Sum-rule bounds on the frontier π polarizability of 1-phenylpyrrole

1-Phenylpyrrole, C₁₀H₉N, has the SMILES c1ccc(-n2cccc2)cc1, whose order numbers its heavy atoms. It is held planar, with these (y, z) in Å and their images under y → −y: C1 (0, −3.19), C2 (−1.20, −2.48), C3 (−1.21, −1.09), C4 (0, −0.37), N5 (0, 1.05), C6 (1.12, 1.87), C7 (0.71, 3.18). Hydrogens lie on the outer bisectors, with C–H = 1.09 Å. Ĥ is the Coulomb Hamiltonian of 8 of its 12 valence π electrons (68 electrons in all are frozen) in 9 orbitals: π₃² π₄² π₅² π₆² of Hartree–Fock (RHF) in 6-31G, and the 5 virtual π combinations closest to the STO-3G space. Its rounded integrals define a finite-basis problem, not the continuum one. Energies are in Eh, with totals counted from E(RHF) = −438.184 Eh. The Fock levels are π₃ −0.388 (21% each on C7 and C8), π₄ −0.347 (26% each on C10 and C3), π₅ −0.301 (36% each on C6 and C9), π₆ −0.297, π₇ 0.198 (25% on C4), π₈ 0.226 (26% each on C11 and C2), π₉ 0.299 (20% each on C6 and C9), π₁₀ 0.363 (36% each on C7 and C8) and π₁₁ 0.457 (18% on C4). Percentages are uncertified weights of orbitals on atoms and, below, of vectors in excitations i → a of the RHF determinant (only the largest are listed).

ψ is the lowest of 2676 ¹A₁ states (in C₂v). An excited state n, at ω above it, has strength s = |⟨n|Z|ψ⟩|², where Z sums the electrons' coordinates. Bound α_zz = 2Σs/ω, and likewise α_yy, in atomic units, from the sums m_k = Σsωᵏ, which are expectation values in ψ, and a sharp floor under ω. Bounds are rounded outwards. Widths are taken from the printed bounds; other table entries, intermediate steps and diagnostics use unrounded values.

Z takes ψ into 2675 excited ¹A₁ states, as 49% π₆ → π₇, 19% π₄ → π₈ and 14% π₅ → π₁₀. The lowest (54% π₆ → π₇) has ω ≥ Δ = 0.304. Both ψ and Δ come from an untimed diagonalization, and are then verified. The sums are m₀ = 10.7852, m₁ = 4.39325, m₂ = 1.92800 and m₃ = 0.955591. Putting every ω at Δ gives Unsöld's α_zz ≤ 2m₀/Δ = 21.570/0.304 ≈ 71.0. The mean is a₁ = m₁/m₀ = 0.40734, so by convexity α_zz ≥ 21.570/0.40734 ≈ 52.9. With the variance b₁² = m₂/m₀ − a₁² ≈ 0.01284, the worst case is a 2×2 matrix with elements a₁, b₁ and a* that has one level at Δ. That needs a* = 0.304 + 0.01284/(0.40734 − 0.304) ≈ 0.428, so α_zz ≤ 21.570/(0.40734 − 0.01284/0.4282) ≈ 57.2. From m₃ the true element is a₂ ≈ 0.8222, and 21.570/(0.40734 − 0.01284/0.8222) ≈ 55.06 is a lower bound again. In general the sums through m_2k fix k Lanczos steps, and α_zz = 2m₀/(a₁ − b₁²/(a₂ − b₂²/…)). As the derivatives of 1/ω alternate in sign, this is too low when cut off after a_k (Gauss), and too high when closed by the a* that puts a pole at Δ (Radau):
k | a_k | b_k | a* | α_zz ≥ | ≤ | width/middle
1 | 0.4073 | 0.1133 | 0.4282 | 52.9 | 57.2 | 7.8%
2 | 0.8222 | 0.3278 | 0.5768 | 55.06 | 55.72 | 1.2%
3 | 0.8974 | 0.4514 | 0.9396 | 55.44 | 55.60 | 0.29%
4 | 1.410 | 0.5408 | 0.9251 | 55.530 | 55.565 | 0.063%
5 | 1.479 | 0.7150 | 1.226 | 55.5489 | 55.5585 | 0.017%

The 5 steps take 31 ms. At k = 2, Gauss puts the rounded strengths 10.13 at 0.378 and 0.66 at 0.851, and Radau 3.56 at 0.304, 7.01 at 0.439 and 0.22 at 1.063. The uncertified spectrum's main lines are 2.26 at 0.304 (54% π₆ → π₇), 1.01 at 0.354 (25% π₆ → π₇) and 4.78 at 0.404 (51% π₄ → π₈). Radau's pole at Δ gives 42% of its bound, and the real level 27% of α_zz. The upper side has 25% of the unrounded slack. The oscillator strengths sum to 2m₁ = 8.79, against 8 active electrons, and Kirkwood's continuum formula 4m₀²/8 = 58.16 is no lower bound here: it exceeds the upper one.

Y takes ψ into 2616 excited ¹B₂ states, as 22% π₄ → π₇, 18% π₆ → π₈ and 18% π₅ → π₉. The lowest (42% π₆ → π₈) has ω ≥ Δ = 0.276. Here m₀ = 7.367, so α_yy ≤ 14.73/0.276 ≈ 53.4, and then:
k | a_k | b_k | a* | α_yy ≥ | ≤ | width/middle
1 | 0.4558 | 0.08924 | 0.3203 | 32.3 | 34.2 | 5.7%
2 | 0.8472 | 0.2621 | 0.4064 | 33.00 | 33.18 | 0.54%
3 | 0.8062 | 0.4053 | 0.6867 | 33.081 | 33.120 | 0.12%

By each table's last row, the difference α_zz − α_yy lies in [22.4289, 22.4775], and its sign is settled at k = 1. At a frequency ν < 0.304, 2/ω becomes 1/(ω − ν) + 1/(ω + ν). At k = 5, the ν² coefficient of α_zz lies in [405.1, 406.8], and α_zz(ν) in:
ν | k = 1 | k = 2 | k = 5
0.091 | [55.7, 61.6] | [58.3, 59.5] | [59.142, 59.172]
0.18 | [65.8, 80.5] | [70.7, 74.8] | [73.37, 73.65]
0.27 | [94.4, 208.3] | [110, 163] | [133, 147]